A particle in a polyiamond of 32 triangles

·· ·· ▲A ▼B ▲C ·· ▲D ·· ▲E ··
·· ▲F ▼G ▲H ▼I ▲J ▼K ▲L ▼M ▲N
▲O ▼P ▲Q ▼R ▲S ▼T ▲U ▼V ·· ··
▼W ·· ▼X ▲Y ▼Z ▲a ▼b ·· ·· ··
·· ·· ▲c ▼d ▲e ▼f ·· ·· ·· ··

These equilateral triangles of side 1 are joined along their common edges. Bound the lowest eigenvalue λ₁ of the continuum −∇² with hard walls. How fast do the bounds converge?

Bounds are rounded outwards (lower ones down, upper ones up), and the tabulated levels μ are rounded down. Gaps and errors come from the printed numbers.

The area is 8√3, so Faber–Krahn gives λ₁ ≥ 1.311. Along the three lattice directions, chord lengths ℓ are at most (5, 5, 4) in J; (5, 4, 4) in F, G, S, T and U; (4, 4, 4) in P. Each chord costs at least π²/ℓ², |∇ψ|² is 2/3 of the three squared derivatives' sum, and no triangle, listed or not, has a smaller Σ1/ℓ² than the first, so λ₁ ≥ (2π²/3)(1/25 + 1/25 + 1/16) ≥ 0.9376.

Crouzeix–Raviart functions are linear on each triangle and match only at edge midpoints. Their lowest level μ obeys μu = 16u − 4s, where s sums u over the other edges of an edge's two triangles. By Collatz–Wielandt, the largest s/u for any positive u on the 38 inner edges bounds μ from below:

edge | u | s | s/u ≤
AB | 11 | 25 + 14 = 39 | 3.546
AG | 25 | 11 + 28 + 51 = 90 | 3.600
BC | 14 | 11 + 38 = 49 | 3.500
CI | 38 | 14 + 61 + 61 = 136 | 3.579
DK | 24 | 52 + 34 = 86 | 3.584
EM | 9 | 22 + 9 = 31 | 3.445
FG | 28 | 25 + 25 + 51 = 101 | 3.608
FP | 25 | 28 + 20 + 41 = 89 | 3.560
GH | 51 | 25 + 28 + 61 + 70 = 184 | 3.608
HI | 61 | 38 + 51 + 70 + 61 = 220 | 3.607
HR | 70 | 51 + 61 + 63 + 78 = 253 | 3.615
IJ | 61 | 38 + 61 + 52 + 69 = 220 | 3.607
JK | 52 | 24 + 61 + 69 + 34 = 188 | 3.616
JT | 69 | 61 + 52 + 77 + 59 = 249 | 3.609
KL | 34 | 24 + 52 + 22 + 25 = 123 | 3.618
LM | 22 | 9 + 34 + 25 + 9 = 77 | 3.500
LV | 25 | 34 + 22 + 33 = 89 | 3.560
MN | 9 | 9 + 22 = 31 | 3.445
OP | 20 | 25 + 6 + 41 = 72 | 3.600
OW | 6 | 20 | 3.334
PQ | 41 | 25 + 20 + 63 + 39 = 147 | 3.586
QR | 63 | 70 + 41 + 39 + 78 = 228 | 3.620
QX | 39 | 41 + 63 + 35 = 139 | 3.565
RS | 78 | 70 + 63 + 77 + 72 = 282 | 3.616
ST | 77 | 69 + 78 + 72 + 59 = 278 | 3.611
SZ | 72 | 78 + 77 + 53 + 51 = 259 | 3.598
TU | 59 | 69 + 77 + 33 + 34 = 213 | 3.611
UV | 33 | 25 + 59 + 34 = 118 | 3.576
Ub | 34 | 59 + 33 + 31 = 123 | 3.618
XY | 35 | 39 + 53 + 33 = 125 | 3.572
YZ | 53 | 72 + 35 + 33 + 51 = 191 | 3.604
Yd | 33 | 35 + 53 + 14 + 17 = 119 | 3.607
Za | 51 | 72 + 53 + 31 + 26 = 182 | 3.569
ab | 31 | 34 + 51 + 26 = 111 | 3.581
af | 26 | 51 + 31 + 12 = 94 | 3.616
cd | 14 | 33 + 17 = 50 | 3.572
de | 17 | 33 + 14 + 12 = 59 | 3.471
ef | 12 | 26 + 17 = 43 | 3.584

So μ ≥ 16 − 4×76/21 = 32/21, from QR. Liu's bound 1/λ₁ ≤ 1/μ + (0.1893h)² allows for what such functions miss on triangles of side h. With h = 1 it gives λ₁ ≥ 1.444. From above, take a continuous piecewise linear ψ with these values on the lattice with h = 1/2, where dots lie on the wall:

             ·   ·   ·       ·       ·
           ·   4   4   ·   ·   ·   ·   ·
         ·   6   9   7   ·   3   ·   0   ·
       ·   7  13  15  12   9   5   2   0   ·
     ·   6  13  18  19  16  11   5   ·   ·   ·
   ·   3   9  16  20  19  14   7   ·
 ·   1   ·   9  16  18  15   9   ·
   ·   ·   ·   9  14  13   8   ·
     ·       ·   7   9   6   ·
           ·   2   4   4   ·
         ·   ·   ·   ·   ·

With Σψ² = 5228 and Σψψ′ = 13907 over neighbouring pairs, λ₁ ≤ 32(15684 − 13907)/(15684 + 13907) ≤ 1.922. On finer meshes, the same two methods give:

h | edges | μ | lower | upper | gap/upper | time
1/2 | 172 | 1.7147 | 1.6887 | 1.9097 | 12% | 10 ms
1/4 | 728 | 1.761866 | 1.75494 | 1.83364 | 4.3% | 30 ms
1/8 | 2992 | 1.780506 | 1.77873 | 1.80834 | 1.6% | 70 ms
1/16 | 12128 | 1.7880175 | 1.78757 | 1.79923 | 0.65% | 0.8 s (also bounding λ₂ to λ₅)

Given λ₂ ≥ 4.05 from the last mesh, Lehmann–Goerisch with 2561 quartic functions narrows this to 1.793334 ≤ λ₁ ≤ 1.793381.

Against λ₁ ≈ 1.79336, halving h divides the lower bound's error by 2.72, 2.63 and 2.53 in turn, and the upper bound's by 2.89, 2.69 and 2.55. The widest corners are 300°, where ψ grows as r^(3/5), so the factor should tend to 2^(6/5) = 2.30 rather than 4.